Bounds along a uniform stretch of BH₂⁵⁺ (isosceles triangle with apex angle 90°)

Two electrons move in the continuum around fixed nuclei: H(1) and H(2) are each a distance R from B, at an angle of 90°. In atomic units Ĥ = h₁ + h₂ + 1/r₁₂ + 10.7071…/R, with h = −∇²/2 − 1/r_H(1) − 5/r_B − 1/r_H(2), and the last term of Ĥ is the Coulomb energy among the centres. A third electron is also added, with its own h and repulsions. The point group is C2v, with H(1) at (0, 0.71, −0.51)R, B at (0, 0, 0.20)R and H(2) at (0, −0.71, −0.51)R. Enclose the lowest singlet, triplet, doublet and quartet at R = 0.6, 1 and 2, and the two-electron levels between those sizes.

Bounds are rounded outwards (lower ones down, upper ones up), with a²L rounded down and the tangents' coefficients up. Gaps come from the printed numbers.

Certified lower bounds on the lowest few levels of h are:

R | 1a₁ | 2a₁ | 1b₂ | 1b₁
0.6 | −15.854 | −6.136 | −5.890 | −5.307
1 | −14.510 | −5.583 | −5.235 | −4.778
2 | −13.507 | −4.382 | −4.190 | −4.077

The electrons' repulsion is positive, so filling those levels gives a lower bound, called bare. Bazley's bound restores part of the repulsion, by the Cauchy–Schwarz inequality 1/r₁₂ ≥ (Q r₁₂ Q)⁻¹ on a set Q of orbital pairs. Correlated Gaussians give the upper bound. If that lies below Bazley's bound ρ on the next level of the same symmetry (or a later one, if several are treated together), their residual, weighted by the inverse kinetic energy, gives a third lower bound (Temple and Lehmann). The lowest singlet has no node and so is totally symmetric, while for other spins the lower bounds are taken over every symmetry and Gaussians are tried in the likeliest. The leading configurations' weights are uncertified. These first tables omit the Coulomb energy among the centres, and give in brackets the gap to the upper bound as a share of the trial function's mean electron repulsion W.

R | lowest singlet found | W | bare | Bazley | ρ | best enclosure
0.6 | ¹A₁ (1a₁)² 99% | 2.838 | −31.708 | −28.907 (6.7%) | −20.494 | [−28.7181014, −28.7180732] (0.00099%)
1 | ¹A₁ (1a₁)² 98% | 2.809 | −29.020 | −26.276 (8.0%) | −18.866 | [−26.0507115, −26.0506973] (0.00051%)
2 | ¹A₁ (1a₁)² 98% | 2.814 | −27.014 | −24.234 (7.2%) | −15.558 (above three levels) | [−24.032262, −24.032239] (0.00082%)

R | lowest triplet found | W | bare | Bazley | ρ | best enclosure
0.6 | ³A₁ 1a₁ 2a₁ 98% | 1.216 | −21.990 | −20.737 (1.4%) | −19.637 | [−20.720698, −20.720275] (0.035%)
1 | ³A₁ 1a₁ 2a₁ 98% | 1.039 | −20.093 | −19.021 (1.5%) | −17.931 | [−19.005470, −19.005205] (0.026%)
2 | ³A₁ 1a₁ 2a₁ 94% | 0.847 | −17.889 | −16.975 (1.5%) | −16.448 | [−16.962817, −16.962336] (0.057%)

R | lowest doublet found | W | bare | Bazley | ρ | best enclosure
0.6 | ²A₁ | 5.127 | −37.844 | −32.531 (4.5%) | −31.67 | [−32.506, −32.299] (4.0%)
1 | ²A₁ | 4.760 | −34.603 | −29.734 (5.5%) | −28.727 | [−29.5686, −29.4724] (2.0%)
2 | ²A₁ | 4.265 | −31.396 | −26.887 (5.1%) | −26.269 | [−26.777, −26.671] (2.5%)

R | lowest quartet found | W | bare | Bazley | ρ | best enclosure
0.6 | ⁴B₂ | 3.220 | −27.880 | −24.462 (1.2%) | −23.508 | [−24.462, −24.422] (1.2%)
1 | ⁴B₂ | 2.749 | −25.328 | −22.406 (1.3%) | −21.383 | [−22.406, −22.370] (1.3%)
2 | ⁴B₂ | 2.180 | −22.079 | −19.610 (1.1%) | −19.055 | [−19.610, −19.585] (1.1%)

R | triplet − singlet with Bazley's bounds | with the best
0.6 | [7.9810732, 8.186725] | [7.9973752, 7.9978264]
1 | [7.0296973, 7.270795] | [7.0452273, 7.0455065]
2 | [7.057239, 7.271664] | [7.069422, 7.069926]

Scaling lengths by R turns R²Ĥ into a kinetic energy plus R times a fixed potential, so for the total energy R²E is concave. At each size a, adding the centres' unrounded energy gives totals L ≤ E ≤ U. Chords of a²L bound R²E from below, and the trial function, of kinetic energy T, gives the tangent a²T + a(U − T)R from above. U is raised by 0.0001, which covers the rounding of T for R ≥ a/2.

a | singlet [L, U] | T | a²L | tangent | halfway to the next size
0.6 | [−10.8730, −10.8727] | 22.2974 | −3.9143 | 8.0271 − 19.9020R | E(0.8) ∈ [−15.1, −12.3]
1 | [−15.3437, −15.3434] | 21.9864 | −15.3437 | 21.9864 − 37.3298R | E(1.5) ∈ [−20.1, −15.1]
2 | [−18.6788, −18.6785] | 22.0270 | −74.7152 | 88.1080 − 81.4110R | —

a | triplet [L, U] | T | a²L | tangent | halfway to the next size
0.6 | [−2.8756, −2.8749] | 17.2095 | −1.0353 | 6.1955 − 12.0506R | E(0.8) ∈ [−7.3, −5.4]
1 | [−8.2984, −8.2979] | 15.7600 | −8.2984 | 15.7600 − 24.0579R | E(1.5) ∈ [−12.2, −9.0]
2 | [−11.6093, −11.6086] | 14.4966 | −46.4372 | 57.9864 − 52.2104R | —